Choosing moments to bound the energy of a 12-site piece of the triangular lattice in the Hubbard model

The sites, with one orbital each, lie on a triangular grid:

 1   2   3       4   5   6
       7   8   9      10  11
            12

The 16 nearest-neighbour bonds are 1–2–3, 4–5–6, 7–8–9, 10–11, 2–7, 3–7, 3–8, 4–9, 5–10, 6–10, 6–11, 8–12 and 9–12. The Hamiltonian is H = −t Σ hᵢⱼ + U Σ nᵢ↑nᵢ↓, where hᵢⱼ = Σσ (c†ᵢσ cⱼσ + h.c.) hops along a bond. Here t = 1 and U = 4, so energies are in units of t.

E₀ is the lowest energy of this finite lattice model with 10 electrons. Which of 12 families of constraints raise a lower bound on it most?

Bounds are rounded outwards (lower ones down, upper ones up), and in the table of candidates, shares between 1.5% and 2% are rounded down. Unless stated otherwise, gaps and percentages come from the printed numbers.

The one-electron levels are −2.926, −2.646, −1.800, −0.816, −0.376, 0.384, 1 (three times), 1.295, 1.846 and 2.039, so 10 free electrons close a shell below a gap of 0.760, at a total of −17.13. With the interaction, the best determinant found, which breaks spin symmetry with |n↑ − n↓| up to 0.86, gives E₀ ≤ −9.534, and a Lanczos vector of spin 0 over 627,264 determinants gives E₀ ≤ −11.232. Their difference, 1.698, serves as the correlation energy.

A ground state makes the matrix ⟨A†B⟩ positive semidefinite for A, B in any list of operators, and has ⟨A†(Σnᵢ − 10)⟩ = 0, so the least ⟨H⟩ under these conditions is a lower bound. The first list has 1, cᵢσ, nᵢ, nᵢ↑nᵢ↓, cᵢ↑cᵢ↓, the spins Sᵢ and their adjoints. Averaging over spin rotations and the four permutations of the sites that preserve H leaves 347 unknown moments, and the bound is −17.045. No state has the optimal moments found. They make site 2 empty, single and double with probabilities p₀ = 0.000, p₁ = 1.000 and p₂ = 0.000, for which Cauchy–Schwarz limits √(⟨h₁₂⟩² + ⟨h₂₃⟩² + ⟨h₂₇⟩²) to √(8p₁)(√p₀ + √p₂) = 0.00, yet they have √(1.712² + 0.678² + 0.678²) = 1.96.

At site 2 the equations of motion are
  [c₂↑, H] = −c₁↑ − c₃↑ − c₇↑ + 4n₂↓c₂↑,
  [n₂↓c₂↑, H] = 4n₂↓c₂↑ − (n₂↓c₁↑ − S⁻₂c₁↓ + c†₁↓c₂↑c₂↓) − (n₂↓c₃↑ − S⁻₂c₃↓ + c†₃↓c₂↑c₂↓) − (n₂↓c₇↑ − S⁻₂c₇↓ + c†₇↓c₂↑c₂↓).
They suggest some of these 12 candidates, each taken together with adjoints, spin-rotated images and i ↔ j:
- Hubbard operators: nᵢ↓cᵢ↑ on the 12 sites
- bond hops: c†ᵢσ cⱼσ′ on the 16 bonds
- bond pairs: cᵢσ cⱼσ′ on the 16 bonds
- spin-dressed electrons: Sᶻᵢcⱼ↑ + S⁻ᵢcⱼ↓ on the 16 bonds
- charge-dressed electrons: nᵢcⱼ↑ on the 16 bonds
- pair-dressed holes: c†ⱼ↓cᵢ↑cᵢ↓ on the 16 bonds
- electron triples: cᵢ↑cᵢ↓cⱼ↑ on the 16 bonds
- assisted hops: Σσ (nᵢ,−σ − ½)c†ᵢσ cⱼσ on the 16 bonds
- distant charge dressings: nᵢcₖ↑ on the 13 pairs i, k two bonds apart
- distant pair dressings: c†ₖ↓cᵢ↑cᵢ↓ on the 13 pairs i, k two bonds apart
- two-site density matrices: ρ ⪰ 0 on the 16 bonds
- three-site density matrices: ρ ⪰ 0 on the 20 connected triples

Each round tries every candidate left. The table gives the share of the remaining gap that it closes, and the best is kept. A row ends when its family is kept, and too large means over 3500 moments. Nothing tried in round 5 reaches 2%, so we stop there. Figures for sets whose bounds aren't printed use unrounded values.

candidate | round 1 | round 2 | round 3 | round 4 | round 5
Hubbard operators | 82%
bond hops | 76% | 22% | 8% | 4% | 1%
bond pairs | 40% | 0.3% | 0% | 1.6% | 1%
spin-dressed electrons | 0% | 66%
charge-dressed electrons | 41% | 26% | 21% | 21% | too large
pair-dressed holes | 48% | 7% | 13% | 25%
electron triples | 0% | 0% | 0.1% | 2% | 1%
assisted hops | 50% | 7% | 2% | 3% | 1%
distant charge dressings | 0.1% | 12% | 6% | 6% | too large
distant pair dressings | 0.5% | 12% | 6% | 11% | too large
two-site density matrices | 40% | 11% | 3% | 0% | 0%
three-site density matrices | 68% | 41% | 29%

round | added | moments | largest block | seconds for the kept set | E₀ ≥ | gap/correlation energy
1 | Hubbard operators | 486 | 20 | 0.1 | −12.266 | 61%
2 | spin-dressed electrons | 1073 | 42 | 0.6 | −11.588 | 21%
3 | three-site density matrices | 1771 | 42 | 3.7 | −11.486 | 15%
4 | pair-dressed holes | 2548 | 64 | 8.7 | −11.423 | 11%

The spin-dressed electrons work together with the Hubbard operators: they raise the bound by under 0.001 in round 1, but by 0.678 in round 2. Once the Hubbard operators are in, the gain from bond hops falls from 4.434 to 0.231. Leaving one family out of the final set multiplies its gap by 3.0 (Hubbard operators), 2.4 (spin-dressed electrons), 1.61 (three-site density matrices) and 1.33 (pair-dressed holes).

Here are some uncertified moments of the optima found, beside the symmetry-averaged trial state's. Spin correlations are left out where the energy needn't fix them yet.

moment | round 1 | round 2 | round 4 | trial state
⟨n₁⟩ | 0.945 | 0.985 | 0.998 | 1.013
⟨n₂⟩ | 0.836 | 0.950 | 0.964 | 0.988
⟨n₃⟩ | 0.799 | 0.751 | 0.759 | 0.778
⟨n₄⟩ | 0.908 | 0.938 | 0.945 | 0.945
⟨n₅⟩ | 0.835 | 0.899 | 0.894 | 0.897
⟨n₁↑n₁↓⟩ | 0.034 | 0.067 | 0.075 | 0.087
⟨n₂↑n₂↓⟩ | 0.064 | 0.096 | 0.102 | 0.109
⟨n₃↑n₃↓⟩ | 0.057 | 0.056 | 0.059 | 0.063
⟨n₄↑n₄↓⟩ | 0.052 | 0.077 | 0.082 | 0.084
⟨n₅↑n₅↓⟩ | 0.048 | 0.083 | 0.087 | 0.092
⟨h₁₂⟩ | 1.156 | 1.234 | 1.250 | 1.330
⟨h₂₃⟩ | 0.802 | 0.642 | 0.606 | 0.523
⟨h₃₇⟩ | 1.139 | 1.287 | 1.292 | 1.325
⟨h₃₈⟩ | 0.779 | 0.821 | 0.835 | 0.844
⟨h₄₅⟩ | 1.025 | 1.081 | 1.126 | 1.179
⟨S₁·S₂⟩ | – | −0.464 | −0.485 | −0.533
⟨S₂·S₃⟩ | – | −0.096 | −0.067 | −0.042
⟨S₃·S₇⟩ | – | −0.321 | −0.321 | −0.347
⟨S₃·S₈⟩ | – | −0.113 | −0.104 | −0.098

The mean occupations per one-electron orbital, each rounded on its own, are:

level | round 1 | round 2 | round 4 | trial state
−2.926 | 1.952 | 1.894 | 1.895 | 1.891
−2.646 | 1.947 | 1.888 | 1.890 | 1.893
−1.800 | 1.877 | 1.837 | 1.841 | 1.830
−0.816 | 1.556 | 1.715 | 1.728 | 1.711
−0.376 | 1.287 | 1.509 | 1.549 | 1.637
0.384 | 0.544 | 0.488 | 0.384 | 0.303
1.000 | 0.229 | 0.144 | 0.145 | 0.142
1.295 | 0.147 | 0.105 | 0.119 | 0.121
1.846 | 0.002 | 0.076 | 0.093 | 0.107
2.039 | 0.002 | 0.058 | 0.067 | 0.080

With the multipliers checked in interval arithmetic, the families kept give −11.423 ≤ E₀ ≤ −11.232. For other values of U, here is the bracket with the first list and Hubbard operators, and the share of it that one more family closes.

U | −8 | −2 | 1 | 2 | 8 | 16
E₀ ≤ | −45.037 | −22.243 | −15.140 | −13.523 | −8.892 | −7.197
E₀ ≥ | −46.271 | −22.619 | −15.278 | −13.970 | −10.418 | −8.845
bond hops | 4% | 6% | 12% | 19% | 18% | 13%
bond pairs | 0% | 0% | 0% | 0% | 1% | 1%
spin-dressed electrons | 14% | 30% | 64% | 66% | 63% | 62%
charge-dressed electrons | 37% | 34% | 32% | 28% | 25% | 29%
pair-dressed holes | 17% | 17% | 16% | 9% | 7% | 6%
electron triples | 0% | 0% | 0% | 0% | 0% | 0%
assisted hops | 9% | 0.3% | 0% | 2% | 15% | 29%
distant charge dressings | 6% | 17% | 16% | 13% | 11% | 12%
distant pair dressings | 8% | 18% | 17% | 14% | 10% | 8%
two-site density matrices | 5% | 2% | 2% | 5% | 18% | 30%
three-site density matrices | 31% | 18% | 20% | 32% | 52% | 63%